A sum of squares for six Majorana fermions with six couplings

The γᵢ are Hermitian, with γᵢγⱼ + γⱼγᵢ = 2δᵢⱼ, and act on 8 states, of both fermion parities. A string is a Hermitian product such as iγ₁γ₂, and squares to 1. Enclose the lowest eigenvalue E₀ of
  (a) H = −2iγ₃γ₅ + γ₁γ₂γ₄γ₆ + 2γ₁γ₃γ₄γ₆ − 3γ₁γ₃γ₅γ₆ + 3γ₂γ₃γ₄γ₆ − 2γ₃γ₄γ₅γ₆
  (b) H = −iγ₃γ₅ − γ₁γ₂γ₄γ₆ + 2γ₁γ₃γ₄γ₆ + 2γ₁γ₃γ₅γ₆ − γ₂γ₃γ₄γ₆ + γ₃γ₄γ₅γ₆
  (c) H = iγ₃γ₅ + γ₁γ₂γ₄γ₆ − γ₁γ₃γ₄γ₆ + γ₁γ₃γ₅γ₆ − γ₂γ₃γ₄γ₆ − γ₃γ₄γ₅γ₆

Bounds are rounded outwards (lower ones down, upper ones up). Unless stated otherwise, percentages come from the rounded numbers as printed.

(a) Giving each term its own lowest eigenvalue, E₀ ≥ −13. The aim is to write the energy as a constant plus squares A†A, whose means cannot be negative. Take
  A₁ = 2 + 8γ₁γ₃γ₄γ₆ + 3γ₁γ₂ − γ₂γ₃ − 2γ₁γ₅ − 3γ₄γ₅ + 2iγ₁γ₄γ₅γ₆
    A₁†A₁ = 95 + 32γ₁γ₃γ₄γ₆ + 48γ₂γ₃γ₄γ₆ + 16γ₁γ₂γ₄γ₆ − 32γ₃γ₄γ₅γ₆ − 48γ₁γ₃γ₅γ₆ − 32iγ₃γ₅ + 18γ₁γ₂γ₄γ₅ − 4γ₁γ₂γ₃γ₅ − 6γ₂γ₃γ₄γ₅ + 4iγ₁γ₂γ₃γ₄γ₅γ₆ + 8iγ₄γ₆ − 12iγ₁γ₆
  A₂ = 6 + 3iγ₁γ₆ − 2iγ₄γ₆ + γ₁γ₂γ₃γ₅ − 4γ₁γ₂γ₄γ₅ + γ₂γ₃γ₄γ₅
    A₂² = 67 + 36iγ₁γ₆ − 24iγ₄γ₆ + 12γ₁γ₂γ₃γ₅ − 48γ₁γ₂γ₄γ₅ + 12γ₂γ₃γ₄γ₅ + 10iγ₁γ₂γ₃γ₄γ₅γ₆
Let W = 3A₁†A₁ + A₂², and compare it with the energy term by term:
operator | coefficient in W | in 48H
iγ₃γ₅ | 3·(−32) = −96 | −96
γ₁γ₂γ₄γ₆ | 3·16 = 48 | 48
γ₁γ₃γ₄γ₆ | 3·32 = 96 | 96
γ₁γ₃γ₅γ₆ | 3·(−48) = −144 | −144
γ₂γ₃γ₄γ₆ | 3·48 = 144 | 144
γ₃γ₄γ₅γ₆ | 3·(−32) = −96 | −96
γ₁γ₂γ₄γ₅ | 3·18 − 48 = 6 | 0
γ₁γ₂γ₃γ₅ | 3·(−4) + 12 = 0 | 0
γ₂γ₃γ₄γ₅ | 3·(−6) + 12 = −6 | 0
iγ₁γ₂γ₃γ₄γ₅γ₆ | 3·4 + 10 = 22 | 0
iγ₄γ₆ | 3·8 − 24 = 0 | 0
iγ₁γ₆ | 3·(−12) + 36 = 0 | 0
1 | 3·95 + 67 = 352 | 0
So 48H = W − 352 − 6γ₁γ₂γ₄γ₅ + 6γ₂γ₃γ₄γ₅ − 22iγ₁γ₂γ₃γ₄γ₅γ₆. As ⟨W⟩ ≥ 0 and no string's mean exceeds 1 in size, E₀ ≥ (−352 − 6 − 6 − 22)/48 = −193/24 ≥ −8.0417.

For an upper bound, start from the state with iγ₂γ₄ = iγ₁γ₆ = −1, iγ₃γ₅ = 1. With c = cos θ and s = sin θ, U = exp(iθG/2) has U†PU = cP + i·sPG if P anticommutes with G. Apply U in turn for
  G = iγ₁γ₃, c₁ = 21/29, s₁ = −20/29
  G = iγ₁γ₄, c₂ = 12/13, s₂ = −5/13
  G = iγ₄γ₅, c₃ = 24/25, s₃ = 7/25
Only products of the fixed strings have nonzero means in the starting state, so ⟨iγ₃γ₅⟩ = c₁c₃ = 504/725, ⟨γ₁γ₂γ₄γ₆⟩ = −c₁c₃ = −504/725, ⟨γ₁γ₃γ₄γ₆⟩ = −c₂s₃ = −84/325, ⟨γ₁γ₃γ₅γ₆⟩ = c₂c₃ = 288/325, ⟨γ₂γ₃γ₄γ₆⟩ = s₁c₂c₃ = −1152/1885, ⟨γ₃γ₄γ₅γ₆⟩ = −s₂ = 5/13. This gives ⟨H⟩ = −2·(504/725) − 504/725 + 2·(−84/325) − 3·(288/325) + 3·(−1152/1885) − 2·(5/13) ≤ −7.8635.

Hence −8.0417 ≤ E₀ ≤ −7.8635, a gap of 2.3% of the trial energy's depth below the spectrum's mean (at 0). Numerically (uncertified) E₀ ≈ −7.9462, so the lower bound has 54% of the slack. Of the unrounded lower bound's slack in the ground state, in shares rounded to add up, the squares in turn hold under 1%, 6%, and the leftover terms 94%.

(b) Term by term, E₀ ≥ −8. Take
  A₁ = 2 − 5γ₂γ₃γ₄γ₆ + 2γ₁γ₂ + 2γ₁γ₃ − 2iγ₂γ₄γ₅γ₆
    A₁†A₁ = 41 − 20γ₂γ₃γ₄γ₆ + 20γ₁γ₃γ₄γ₆ − 20γ₁γ₂γ₄γ₆ − 20iγ₃γ₅ − 8iγ₁γ₂γ₃γ₄γ₅γ₆
  A₂ = 5γ₆ − 2γ₁γ₃γ₄ − 4γ₁γ₃γ₅ − 2γ₃γ₄γ₅
    A₂†A₂ = 49 + 20γ₁γ₃γ₄γ₆ + 40γ₁γ₃γ₅γ₆ + 20γ₃γ₄γ₅γ₆
Let W = A₁†A₁ + A₂†A₂:
operator | in W | in 20H
iγ₃γ₅ | −20 | −20
γ₁γ₂γ₄γ₆ | −20 | −20
γ₁γ₃γ₄γ₆ | 20 + 20 = 40 | 40
γ₁γ₃γ₅γ₆ | 40 | 40
γ₂γ₃γ₄γ₆ | −20 | −20
γ₃γ₄γ₅γ₆ | 20 | 20
iγ₁γ₂γ₃γ₄γ₅γ₆ | −8 | 0
1 | 41 + 49 = 90 | 0
So 20H = W − 90 + 8iγ₁γ₂γ₃γ₄γ₅γ₆. Thus E₀ ≥ (−90 − 8)/20 = −49/10 = −4.9.

For an upper bound, start from the state with iγ₂γ₄ = −1, iγ₃γ₅ = iγ₁γ₆ = 1. Apply U in turn for
  G = iγ₄γ₅, c₁ = 15/17, s₁ = −8/17
  G = iγ₁γ₄, c₂ = 15/17, s₂ = −8/17
  G = iγ₁γ₃, c₃ = 12/13, s₃ = −5/13
Then ⟨iγ₃γ₅⟩ = ⟨γ₁γ₂γ₄γ₆⟩ = c₁c₃ = 180/221, ⟨γ₁γ₃γ₄γ₆⟩ = s₁ = −8/17, ⟨γ₁γ₃γ₅γ₆⟩ = −c₁c₂ = −225/289, ⟨γ₂γ₃γ₄γ₆⟩ = −c₁s₃ = 75/221, ⟨γ₃γ₄γ₅γ₆⟩ = c₁s₂c₃ = −1440/3757. This gives ⟨H⟩ = −180/221 − 180/221 + 2·(−8/17) + 2·(−225/289) − 75/221 − 1440/3757 ≤ −4.8498.

Hence −4.9 ≤ E₀ ≤ −4.8498, a gap of 1.0% of the trial energy's depth below the spectrum's mean (at 0). Numerically E₀ ≈ −4.8783, so the upper bound has 57% of the slack. The squares hold 50%, 50%, and the leftover terms 0%.

(c) Term by term, E₀ ≥ −6. Take
  A₁ = 10γ₁γ₃γ₅γ₆ + γ₂γ₅ + 3γ₄γ₅ − 4iγ₁γ₆ + 3γ₁γ₂γ₄γ₅ + 4γ₂γ₃γ₄γ₅
    A₁†A₁ = 151 + 20γ₁γ₂γ₃γ₆ − 60γ₁γ₃γ₄γ₆ + 80iγ₃γ₅ − 60γ₂γ₃γ₄γ₆ + 80γ₁γ₂γ₄γ₆ − 32iγ₁γ₂γ₃γ₄γ₅γ₆
  A₂ = 4 − 6γ₃γ₄γ₅γ₆ − 4γ₁γ₄ − γ₁γ₅ − γ₂γ₅ − γ₁γ₂γ₄γ₅
    A₂†A₂ = 71 − 48γ₃γ₄γ₅γ₆ + 48γ₁γ₃γ₅γ₆ − 12γ₁γ₃γ₄γ₆ − 12γ₂γ₃γ₄γ₆ − 12γ₁γ₂γ₃γ₆
Let W = 3A₁†A₁ + 5A₂†A₂:
operator | in W | in 240H
iγ₃γ₅ | 3·80 = 240 | 240
γ₁γ₂γ₄γ₆ | 3·80 = 240 | 240
γ₁γ₃γ₄γ₆ | 3·(−60) + 5·(−12) = −240 | −240
γ₁γ₃γ₅γ₆ | 5·48 = 240 | 240
γ₂γ₃γ₄γ₆ | 3·(−60) + 5·(−12) = −240 | −240
γ₃γ₄γ₅γ₆ | 5·(−48) = −240 | −240
γ₁γ₂γ₃γ₆ | 3·20 + 5·(−12) = 0 | 0
iγ₁γ₂γ₃γ₄γ₅γ₆ | 3·(−32) = −96 | 0
1 | 3·151 + 5·71 = 808 | 0
So 240H = W − 808 + 96iγ₁γ₂γ₃γ₄γ₅γ₆. Thus E₀ ≥ (−808 − 96)/240 = −113/30 ≥ −3.7667.

For an upper bound, start from the state with iγ₂γ₄ = iγ₃γ₅ = iγ₁γ₆ = −1. Apply U in turn for
  G = iγ₁γ₄, c₁ = 21/29, s₁ = 20/29
  G = iγ₁γ₃, c₂ = 12/13, s₂ = 5/13
  G = iγ₂γ₃, c₃ = 24/25, s₃ = −7/25
Then ⟨iγ₃γ₅⟩ = ⟨γ₁γ₂γ₄γ₆⟩ = −c₂c₃ = −288/325, ⟨γ₁γ₃γ₄γ₆⟩ = −c₂s₃ = 84/325, ⟨γ₁γ₃γ₅γ₆⟩ = −c₁c₃ = −504/725, ⟨γ₂γ₃γ₄γ₆⟩ = s₂ = 5/13, ⟨γ₃γ₄γ₅γ₆⟩ = s₁c₂c₃ = 1152/1885. This gives ⟨H⟩ = −288/325 − 288/325 − 84/325 − 504/725 − 5/13 − 1152/1885 ≤ −3.7216.

Hence −3.7667 ≤ E₀ ≤ −3.7216, a gap of 1.2% of the trial energy's depth below the spectrum's mean (at 0). Numerically E₀ ≈ −3.7417, so the lower bound has 55% of the slack. The squares hold 63%, 37%, and the leftover terms 0%.